Ising model on the honeycomb lattice, with J₁, J₃, J₄, J₅, J₆ and J₇

The infinite honeycomb lattice consists of the integer points (x, y) with x − y not divisible by 3, with metric R² = x² + xy + y². Each site has a spin σ = ±1, and H = Σ J σᵢσⱼ, counting each pair once, with couplings labelled by symmetry class.

class | R² | example | pairs per site
1 | 1 | (1,0) to (0,1) | 3/2
3 | 4 | (−1,0) to (1,0) | 3/2
4 | 7 | (−2,0) to (0,1) | 3
5 | 9 | (−2,0) to (1,0) | 3
6 | 12 | (−2,0) to (0,2) | 3
7 | 13 | (4,0) to (0,1) | 3

Bound the ground-state energy per site, E₀, for (J₁, J₃, J₄, J₅, J₆, J₇) = (4, 3, −2, 3, 2, −1), (−6, 3, 1, −2, 1, −1), (−3, 1, 1, 1, −1, 1) and (6, −3, 6, 4, 6, 5).

With spatial averages C = ⟨σᵢσⱼ⟩, the energy per site is E = (3/2)J₁C₁ + (3/2)J₃C₃ + 3J₄C₄ + 3J₅C₅ + 3J₆C₆ + 3J₇C₇. An inequality that holds in every state of a small cluster can be averaged over all the cluster's symmetry images. That makes it a linear constraint on these moments in any configuration, periodic or not. Below, a, b, c, … are the values on a cluster's sites, in order, and brackets give the classes of their pairs. Each step adds a constraint that the last optimum violates, and minimizes E again. The steps were picked from a wider search, with the final certificate known.

For (4, 3, −2, 3, 2, −1), E = 6C₁ + (9/2)C₃ − 6C₄ + 9C₅ + 6C₆ − 3C₇. Term by term, E ≥ −69/2 at the moments (C₁, C₃, C₄, C₅, C₆, C₇) = (−1, −1, 1, −1, −1, 1).
On the straight row a (−1,0), b (1,0), c (2,0) [bc in class 1; ab in 3; ac in 5], ⟨(a+b+c)²⟩ = 3 + 2C₁ + 2C₃ + 2C₅ ≥ 1, as the sum is odd, so L₁ = 1 + C₁ + C₃ + C₅ ≥ 0. It was −2 at the last optimum; now linear programming gives E ≥ −51/2 at (−1, 1, 1, −1, −1, 1).
On the triangle a (1,−1), b (−2,0), c (0,2) [ab, ac in 4; bc in 6], (b+c−a)² ≥ 1 gives L₂ = 1 − 2C₄ + C₆ ≥ 0. It was −2; now E ≥ −39/2 at (−1, 1, 0, −1, −1, 1).
On (1,−1), (4,0), (0,2) [ac in 4; bc in 6; ab in 7], (b+c−a)² ≥ 1 gives L₃ = 1 − C₄ + C₆ − C₇ ≥ 0. It was −1; now E ≥ −33/2 at (−1, 1, 0, −1, −1, 0).
On (0,1), (3,1), (0,4) [all pairs in class 5], (a+b+c)² ≥ 1 gives L₄ = 1 + 3C₅ ≥ 0. It was −2; now E ≥ −27/2 at (−1, 1/3, 0, −1/3, −1, 0).
On (2,−2), (−2,0), (0,2) [all pairs in class 6], (a+b+c)² ≥ 1 gives L₅ = 1 + 3C₆ ≥ 0. It was −2; now E ≥ −25/2 at (−1, 1/3, 1/3, −1/3, −1/3, 1/3).
On the parallelogram a (2,0), b (−1,1), c (0,1), d (1,0) [bc, cd, da in 1; ab in 4], one of a = b, b ≠ c, c ≠ d, d ≠ a must fail. Their failure rates obey (1 − C₄)/2 + 3(1 + C₁)/2 ≥ 1, or L₆ = 2 + 3C₁ − C₄ ≥ 0. It was −4/3; now E ≥ −71/6 at (−5/9, −1/9, 1/3, −1/3, −1/3, 1/3).
The certificate is E + 71/6 = (9/2)L₁ + (5/4)L₂ + 3L₃ + (3/2)L₄ + (7/12)L₅ + (1/2)L₆, in which no term is negative. From above, a search of periodic cells suggests σ = −1 only at (0,−1), (2,0), (−1,1), (0,1), (1,2), (1,3), with periods (3,−3), (3,3) (12-site cell). Per cell 14 of 18, 10 of 18, 12 of 36, 24 of 36, 24 of 36 and 12 of 36 pairs are antiparallel, which matches the optimum, so E₀ = −71/6.
Relative to the ordering energy (a uniformly random configuration’s energy minus this one’s), 71/6, the gap went 192%, 115%, 65%, 39%, 14%, 5.6%, 0, and dropping one constraint reopens it to 34% (L₁), 14% (L₂), 17% (L₃), 25% (L₄), 9.9% (L₅) or 5.6% (L₆). For general couplings the multipliers are 3J₃/2 on L₁, (J₃ + 6J₇ − J₁ − 6J₄)/4 on L₂, −3J₇ on L₃, (2J₅ − J₃)/2 on L₄, (J₁ − J₃ + 6J₄ + 12J₆ + 6J₇)/12 on L₅ and (J₁ − J₃)/2 on L₆. Varying J₇ alone, the proof holds for −11/6 ≤ J₇ ≤ 0. Below −11/6 the structure is beaten by σ = −1 only where x − y ≡ 1, 4, 8, 11 mod 12 (8-site cell), with moments (−2/3, 0, 0, −1/3, −1/3, 2/3).

For (−6, 3, 1, −2, 1, −1), E = −9C₁ + (9/2)C₃ + 3C₄ − 6C₅ + 3C₆ − 3C₇. With L₁ to L₆, E ≥ −53/2 at (1, −1, −1, 1, −1/3, 1).
On the sites of L₁, (a+b−c)² ≥ 1 gives L₇ = 1 − C₁ + C₃ − C₅ ≥ 0. It was −2; now E ≥ −35/2 at (1, 1, −1, 1, −1/3, 1).
On (4,0), (0,1), (0,2) [bc in 1; ac in 6; ab in 7], (a−b+c)² ≥ 1 gives L₈ = 1 − C₁ + C₆ − C₇ ≥ 0. It was −4/3; now E ≥ −27/2 at (1, 1, −1, 1, −1/3, −1/3).
On (−2,0), (1,0), (0,1) [bc in 1; ac in 4; ab in 5], (a−b+c)² ≥ 1 gives L₉ = 1 − C₁ + C₄ − C₅ ≥ 0. It was −2; now E ≥ −21/2 at (1/3, −1, −1, −1/3, −1/3, 1/3).
On (−1,0), (1,0), (1,2) [ab, bc in 3; ac in 6], (a+b+c)² ≥ 1 gives L₁₀ = 1 + 2C₃ + C₆ ≥ 0. It was −4/3; now E ≥ −61/6 at (5/9, −7/9, −7/9, −1/3, 5/9, 1).
On (1,0), (4,0), (0,1) [ac in 1; ab in 5; bc in 7], (a+b−c)² ≥ 1 gives L₁₁ = 1 − C₁ + C₅ − C₇ ≥ 0. It was −8/9; now E ≥ −99/10 at (1/5, −3/5, −3/5, 1/5, 1/5, 1).
On (1,0), (3,1), (0,4) [ab in 4; bc in 5; ac in 7], (a+b−c)² ≥ 1 gives L₁₂ = 1 + C₄ − C₅ − C₇ ≥ 0. It was −4/5; now E ≥ −39/4 at (1/2, −1/2, −1/2, 0, 0, 1/2).
On a (1,−1), b (1,0), c (2,0), d (−1,1), e (0,2) [ab, bc in 1; ac, bd, be, de in a further class 2, with R² = 3; ad, ce in 3; ae, cd in 4], ⟨(a−b+c+d+e)²⟩ = 5 − 4C₁ + 4C₃ + 4C₄ ≥ 1, so L₁₃ = 1 − C₁ + C₃ + C₄ ≥ 0. It was −1/2; now E ≥ −19/2 at (1/3, −1/3, −1/3, 1/3, −1/3, 1/3).
The certificate is E + 19/2 = (7/2)L₇ + (11/4)L₈ + (9/4)L₉ + (1/4)L₁₀ + (1/4)L₁₂ + (1/2)L₁₃. Take σ = −1 only where y ≡ 0, 1 mod 4 (8-site cell). Per cell 4 of 12, 8 of 12, 16 of 24, 8 of 24, 16 of 24 and 8 of 24 pairs are antiparallel, which matches the optimum, so E₀ = −19/2.
Relative to the ordering energy, 19/2, the gap went 179%, 84%, 42%, 11%, 7.0%, 4.2%, 2.6%, 0, and dropping one constraint reopens it to 74% (L₇), 16% (L₈), 26% (L₉), 2.6% (L₁₂) or 2.6% (L₁₃). Dropping just L₁₀ costs nothing. The simpler choice of σ = +1 everywhere has moments (1, 1, 1, 1, 1, 1), so the certificate's nonzero terms are L₁₀ = 4 and L₁₃ = 2, and it lies (1/4)·4 + (1/2)·2 = 2 above the lower bound.

For (−3, 1, 1, 1, −1, 1), E = −(9/2)C₁ + (3/2)C₃ + 3C₄ + 3C₅ − 3C₆ + 3C₇. With L₁ to L₁₃, E ≥ −12 at (1, 1/3, −1/3, −1/3, 1, −1).
On the sites of L₈, (a+b−c)² ≥ 1 gives L₁₄ = 1 − C₁ − C₆ + C₇ ≥ 0. It was −2; now E ≥ −7 at (1/3, 1/3, −1, −1/3, 1, 1/3).
On (0,−2), (1,0), (2,0) [bc in 1; ab in 4; ac in 6], (a+b−c)² ≥ 1 gives L₁₅ = 1 − C₁ + C₄ − C₆ ≥ 0. It was −4/3, but (1/3, 1/3, −1, −1/3, −1/3, −1) still reaches −7.
On the sites of L₁₂, (a+b+c)² ≥ 1 gives L₁₆ = 1 + C₄ + C₅ + C₇ ≥ 0. It was −4/3; now E ≥ −6 at (1, 1/3, −1/3, −1/3, −1/3, −1/3).
On the parallelogram a (2,0), b (1,0), c (0,1), d (−1,1) [ab, bc, cd in 1; da in 4], one of a = b, b = c, c = d, d ≠ a must fail. Their failure rates obey 3(1 − C₁)/2 + (1 + C₄)/2 ≥ 1, or L₁₇ = 2 − 3C₁ + C₄ ≥ 0. It was −4/3, but (5/9, −1/9, −1/3, −1/3, 1/9, −1/3) still reaches −6.
On a (1,−1), b (4,−1), c (1,0), d (4,0), e (0,1), f (0,2), add these lines, whose means follow the arrows:
  −ce − 2(bd + ef) → −5C₁
  af + bc → 2C₄
  ab − cd → 0, in class 5
  −2(be + df) → −4C₆
  2(bf + de) − ad → 3C₇
  cf − ae → 0, in class 2
Over 2⁶ states the least sum is −4, so L₁₈ = 4 − 5C₁ + 2C₄ − 4C₆ + 3C₇ ≥ 0. It was −8/9; now E ≥ −29/5 at (1/15, −11/15, −1/5, −1/3, 7/15, −7/15).
On (−1,0), (2,0), (0,2) [bc in 3; ac in 4; ab in 5], (a+b+c)² ≥ 1 gives L₁₉ = 1 + C₃ + C₄ + C₅ ≥ 0. It was −4/15; now E ≥ −17/3 at (1/3, −5/9, −1/9, −1/3, 1/9, −5/9).
The certificate is E + 17/3 = (2/3)L₄ + (1/3)L₁₀ + (1/3)L₁₃ + (1/2)L₁₆ + (5/6)L₁₈ + (1/2)L₁₉. Take σ = −1 only at (0,−1), (1,−1), (−1,0), (1,0), (2,0), (−1,1), (0,1), (3,1), (1,5), with periods (3,3), (−3,6) (18-site 3×3 cell). Per cell 9 of 27, 21 of 27, 30 of 54, 36 of 54, 24 of 54 and 42 of 54 pairs are antiparallel, which matches the optimum, so E₀ = −17/3.
Relative to the ordering energy, 17/3, the gap went 112%, 24%, 24%, 5.9%, 5.9%, 2.4%, 0, and dropping one constraint reopens it to 13% (L₄), 1.5% (L₁₃), 5.9% (L₁₆), 5.9% (L₁₈) or 2.4% (L₁₉). Dropping just L₁₀ costs nothing. As C₄ = −1/9 − (2/9)L₄ − (4/9)L₁₀ + (5/9)L₁₃ + (1/3)L₁₆ − (1/9)L₁₈ + (1/3)L₁₉, any configuration within ε of E₀ has −1/9 − (4/3)ε ≤ C₄ ≤ −1/9 + (5/3)ε.

For (6, −3, 6, 4, 6, 5), E = 9C₁ − (9/2)C₃ + 18C₄ + 12C₅ + 18C₆ + 15C₇. With L₁ to L₁₉, E ≥ −81/2 at (−1, 1, −1, 1, −1/3, −1).
On the sites of L₃, (a+b+c)² ≥ 1 gives L₂₀ = 1 + C₄ + C₆ + C₇ ≥ 0. It was −4/3; now E ≥ −73/2 at (−1, 1, −1, −1/3, −1/3, 1/3).
On the sites of L₁₀, (a−b+c)² ≥ 1 gives L₂₁ = 1 − 2C₃ + C₆ ≥ 0. It was −4/3; now E ≥ −67/2 at (−1, 1/3, −1, −1/3, −1/3, 1/3).
On the sites of L₂, (a+b+c)² ≥ 1 gives L₂₂ = 1 + 2C₄ + C₆ ≥ 0. It was −4/3; now E ≥ −59/2 at (−7/9, 1/3, −1/3, −1/3, −1/3, −1/3).
On the sites of L₈, (a+b+c)² ≥ 1 gives L₂₃ = 1 + C₁ + C₆ + C₇ ≥ 0. It was −4/9; now E ≥ −51/2 at (−1/3, 1/3, −1/3, −1/3, −1/3, −1/3).
On a (3,−2), b (0,−1), c (−1,0), d (2,1), e (1,2) [bc, de in 1; ab, ad in 4; ac, ae, bd, ce in 6; be, cd in 7], ⟨(a+b+c+d+e)²⟩ = 5 + 4C₁ + 4C₄ + 8C₆ + 4C₇ ≥ 1, so L₂₄ = 1 + C₁ + C₄ + 2C₆ + C₇ ≥ 0. It was −2/3; now E ≥ −479/22 at (−29/33, 7/11, −7/11, −1/3, 3/11, −1/33).
On a (1,0), b (0,1), c (3,1), d (3,2), e (0,4) [ab, cd in 1; ac, de in 4; bc, be, ce in 5; ad in 6; ae, bd in 7], ⟨(a+b+c+d+e)²⟩ = 5 + 4C₁ + 4C₄ + 6C₅ + 2C₆ + 4C₇ ≥ 1, so L₂₅ = 2 + 2C₁ + 2C₄ + 3C₅ + C₆ + 2C₇ ≥ 0. It was −20/11; now E ≥ −39/2 at (1/3, 1/3, −1/3, −1/3, −1/3, −1/3).
On a (2,−2), b (3,−2), c (0,−1), d (3,−1), e (−1,0), f (1,0), g (−1,1), k (2,1), l (0,2), m (1,2) [ab, bd, ce, eg, km, lm in 1; ac, ad, af, cf, cg, df, dk, fg, fk, fl, gl, kl in 2; bf, ef, fm in 3; ae, bc, bk, dm, el, gm in 4; ag, ak, cd, cl, dl, gk in 5; al, be, bm, ck, dg, em in 6; am, bg, bl, cm, de, ek in 7], ⟨(a+2b+c+d+2e−f+g+k+l+2m)²⟩ = 19 + 24C₁ − 12C₃ + 24C₄ + 12C₅ + 30C₆ + 24C₇ ≥ 1, so L₂₆ = 3 + 4C₁ − 2C₃ + 4C₄ + 2C₅ + 5C₆ + 4C₇ ≥ 0. It was −4/3; now E ≥ −33/2 at (1/3, −1/3, −1/3, −1/3, −1/3, −1/3).
The certificate is E + 33/2 = (1/2)L₄ + (7/4)L₅ + 6L₁₆ + (3/2)L₂₂ + (9/4)L₂₆. Take σ = −1 only where x + y ≡ 0, 1, 2 mod 6 (12-site cell). Per cell 4 of 18, 8 of 18, 24 of 36, 24 of 36, 24 of 36 and 24 of 36 pairs are antiparallel, and the moments are (5/9, 1/9, −1/3, −1/3, −1/3, −1/3), so E₀ = −33/2.
Relative to the ordering energy, 33/2, the gap went 145%, 121%, 103%, 79%, 55%, 32%, 18%, 0, and dropping one constraint reopens it to 2.4% (L₄), 1.0% (L₁₆), 3.0% (L₂₂) or 18% (L₂₆). Dropping just L₅ costs nothing. The simpler choice of σ = −1 only where x − y ≡ 1, 2, 4, 5 mod 12 (8-site cell) has moments (2/3, 0, 0, −1/3, −1/3, −2/3), so the certificate's nonzero terms are L₂₂ = 2/3 and L₂₆ = 2/3, and it lies (3/2)·(2/3) + (9/4)·(2/3) = 5/2 above the lower bound.

The searches whose results were kept took 0.7 s.